Critical couplings of two, three and many bosons with the attraction (1/r)e^(−r) + r·e^(−3r)

In the 3D continuum (ħ = 1), N bosons have H = Σ pᵢ²/2 − gΣ v(rᵢⱼ), with v = (1/r)e^(−r) + r·e^(−3r). Let g(N) be the infimum of the g at which H takes negative values. Bound g(3), and compare with g(2).

Final and intermediate bounds are rounded outwards (lower ones down, upper ones up), with the terms of ⟨v⟩ rounded down and the closing ranges of g inwards. Gaps come from the printed bounds.

1. Reduction to a pair. Since Σ pᵢ² ≥ Σ (pᵢ − pⱼ)²/N, H is at least 2/N of a sum of two-body Hamiltonians with coupling Ng/2. So g(N) ≥ 2g(2)/N. As v ≥ 0, by Birman and Schwinger 1/g(2) is the largest eigenvalue of the s-wave kernel K = √v(r)·min(r, r′)·√v(r′) on r > 0. No eigenvalue is negative, so the largest lies between tr K²/tr K and √(tr K²) ≤ tr K.

2. The trace. tr K = ∫rv dr = 1 + 2/27 = 29/27, so g(2) ≥ 0.9310 and g(3) ≥ 2·0.9310/3 = 931/1500 ≥ 0.620.

3. The trace of the square. tr K² = 2∫vI dr, where I = ∫₀ʳ s²v ds = 29/27 − (1 + r)e^(−r) − (2/27 + 2r/9 + r²/3 + r³/3)e^(−3r). The 1/r terms give ∫Σ c·e^(−ar)dr/r = −Σ c ln a, as Σc = 0. Collecting equal exponents, tr K² = 2(−1/2 + 29/243 − 13/72 − 13/1944 + ln(2) + (2/27)·ln(4)) ≈ 0.45587. So 1.481 ≤ 1/√(tr K²) ≤ g(2) ≤ tr K/tr K² ≤ 2.357, and g(3) ≥ 2·1.481/3 = 1481/1500 ≥ 0.987.

4. Three bosons. In exp(−(3/8)(r₁₂ + r₁₃ + r₂₃)), integrating out the third particle gives r₁₂ the density (27r²/56 + 81r³/224 + 81r⁴/896)e^(−3r/2), so ⟨v⟩ ≥ 0.07714 + 0.04628 + 0.01388 + 0.00705 + 0.00470 + 0.00130 = 0.15035. By parts, the kinetic energy for each pair is (3/8)⟨1/r⟩ = 45/224, and ⟨H⟩ < 0 once g⟨v⟩ exceeds it. So g(3) ≤ (45/224)/0.15035 ≤ 1.337.

5. Many bosons. With all in e^(−r), r₁₂ has the density (r²/2 + r³ + 2r⁴/3)e^(−2r), so ⟨v⟩ ≥ 0.05555 + 0.07407 + 0.04938 + 0.0048 + 0.00768 + 0.00512 = 0.1966. The relative kinetic energy is (1/2)(N − 1), against gN(N − 1)⟨v⟩/2. So N·g(N) ≤ 1/0.1966 ≤ 5.087, while step 1 gives N·g(N) ≥ 2.962.

Result: 0.987 ≤ g(3) ≤ 1.337. Relative to the lower bound on g(2), 1.481, the gaps are 48.4% (trace) and 23.6% (trace of the square). For 1.337 < g < 1.481, three bind and two don't. For 0.848 < g < 0.987, six have negative energy and three don't. Numerically g(2) ≈ 1.542 (uncertified).

Second case. N bosons have H = Σ pᵢ²/2 − gΣ v(rᵢⱼ), with v = (1/r)e^(−r) + 6r·e^(−3r).

1. Reduction to a pair. As in the last case.

2. The trace. tr K = ∫rv dr = 1 + 4/9 = 13/9, so g(2) ≥ 0.6923 and g(3) ≥ 2·0.6923/3 ≥ 0.461.

3. The trace of the square. tr K² = 2∫vI dr, where I = ∫₀ʳ s²v ds = 13/9 − (1 + r)e^(−r) − (4/9 + 4r/3 + 2r² + 2r³)e^(−3r). Collecting equal exponents, tr K² = 2(−1/2 + 26/27 − 13/12 − 13/54 + ln(2) + (4/9)·ln(4)) ≈ 0.89633. So 1.056 ≤ 1/√(tr K²) ≤ g(2) ≤ tr K/tr K² ≤ 1.612, and g(3) ≥ 2·1.056/3 = 0.704.

4. Three bosons. In exp(−(3/8)(r₁₂ + r₁₃ + r₂₃)), integrating out the third particle gives r₁₂ the density (27r²/56 + 81r³/224 + 81r⁴/896)e^(−3r/2), so ⟨v⟩ ≥ 0.07714 + 0.04628 + 0.01388 + 0.04232 + 0.02821 + 0.00783 = 0.21566. By parts, the kinetic energy for each pair is (3/8)⟨1/r⟩ = 45/224, and ⟨H⟩ < 0 once g⟨v⟩ exceeds it. So g(3) ≤ (45/224)/0.21566 ≤ 0.932.

5. Many bosons. With all in e^(−r), r₁₂ has the density (r²/2 + r³ + 2r⁴/3)e^(−2r), so ⟨v⟩ ≥ 0.05555 + 0.07407 + 0.04938 + 0.0288 + 0.04608 + 0.03072 = 0.2846. The relative kinetic energy is (1/2)(N − 1), against gN(N − 1)⟨v⟩/2. So N·g(N) ≤ 1/0.2846 ≤ 3.514, while step 1 gives N·g(N) ≥ 2.112.

Result: 0.704 ≤ g(3) ≤ 0.932. Relative to the lower bound on g(2), 1.056, the gaps are 44.6% (trace) and 21.6% (trace of the square). For 0.932 < g < 1.056, three bind and two don't. For 0.703 < g < 0.704, five have negative energy and three don't. Numerically g(2) ≈ 1.090 (uncertified).

Third case. N bosons have H = Σ pᵢ²/2 − gΣ v(rᵢⱼ), with v = (1/r)e^(−r) + 27r·e^(−3r).

1. Reduction to a pair. As in the last case.

2. The trace. tr K = ∫rv dr = 1 + 2 = 3, so g(2) ≥ 0.3333 and g(3) ≥ 2·0.3333/3 = 0.2222.

3. The trace of the square. tr K² = 2∫vI dr, where I = ∫₀ʳ s²v ds = 3 − (1 + r)e^(−r) − (2 + 6r + 9r² + 9r³)e^(−3r). Collecting equal exponents, tr K² = 2(−1/2 + 9 − 39/8 − 39/8 + ln(2) + 2·ln(4)) ≈ 4.4315. So 0.4750 ≤ 1/√(tr K²) ≤ g(2) ≤ tr K/tr K² ≤ 0.6770, and g(3) ≥ 2·0.4750/3 = 19/60 ≥ 0.3166.

4. Three bosons. In exp(−(3/8)(r₁₂ + r₁₃ + r₂₃)), integrating out the third particle gives r₁₂ the density (27r²/56 + 81r³/224 + 81r⁴/896)e^(−3r/2), so ⟨v⟩ ≥ 0.07714 + 0.04628 + 0.01388 + 0.19047 + 0.12698 + 0.03527 = 0.49002. By parts, the kinetic energy for each pair is (3/8)⟨1/r⟩ = 45/224, and ⟨H⟩ < 0 once g⟨v⟩ exceeds it. So g(3) ≤ (45/224)/0.49002 ≤ 0.4100.

5. Many bosons. With all in e^(−r), r₁₂ has the density (r²/2 + r³ + 2r⁴/3)e^(−2r), so ⟨v⟩ ≥ 0.05555 + 0.07407 + 0.04938 + 0.1296 + 0.20736 + 0.13824 = 0.6542. The relative kinetic energy is (1/2)(N − 1), against gN(N − 1)⟨v⟩/2. So N·g(N) ≤ 1/0.6542 ≤ 1.529, while step 1 gives N·g(N) ≥ 0.95.

Result: 0.3166 ≤ g(3) ≤ 0.4100. Relative to the lower bound on g(2), 0.4750, the gaps are 39.5% (trace) and 19.7% (trace of the square). For 0.4100 < g < 0.4750, three bind and two don't. For 0.3058 < g < 0.3166, five have negative energy and three don't. Numerically g(2) ≈ 0.4850 (uncertified).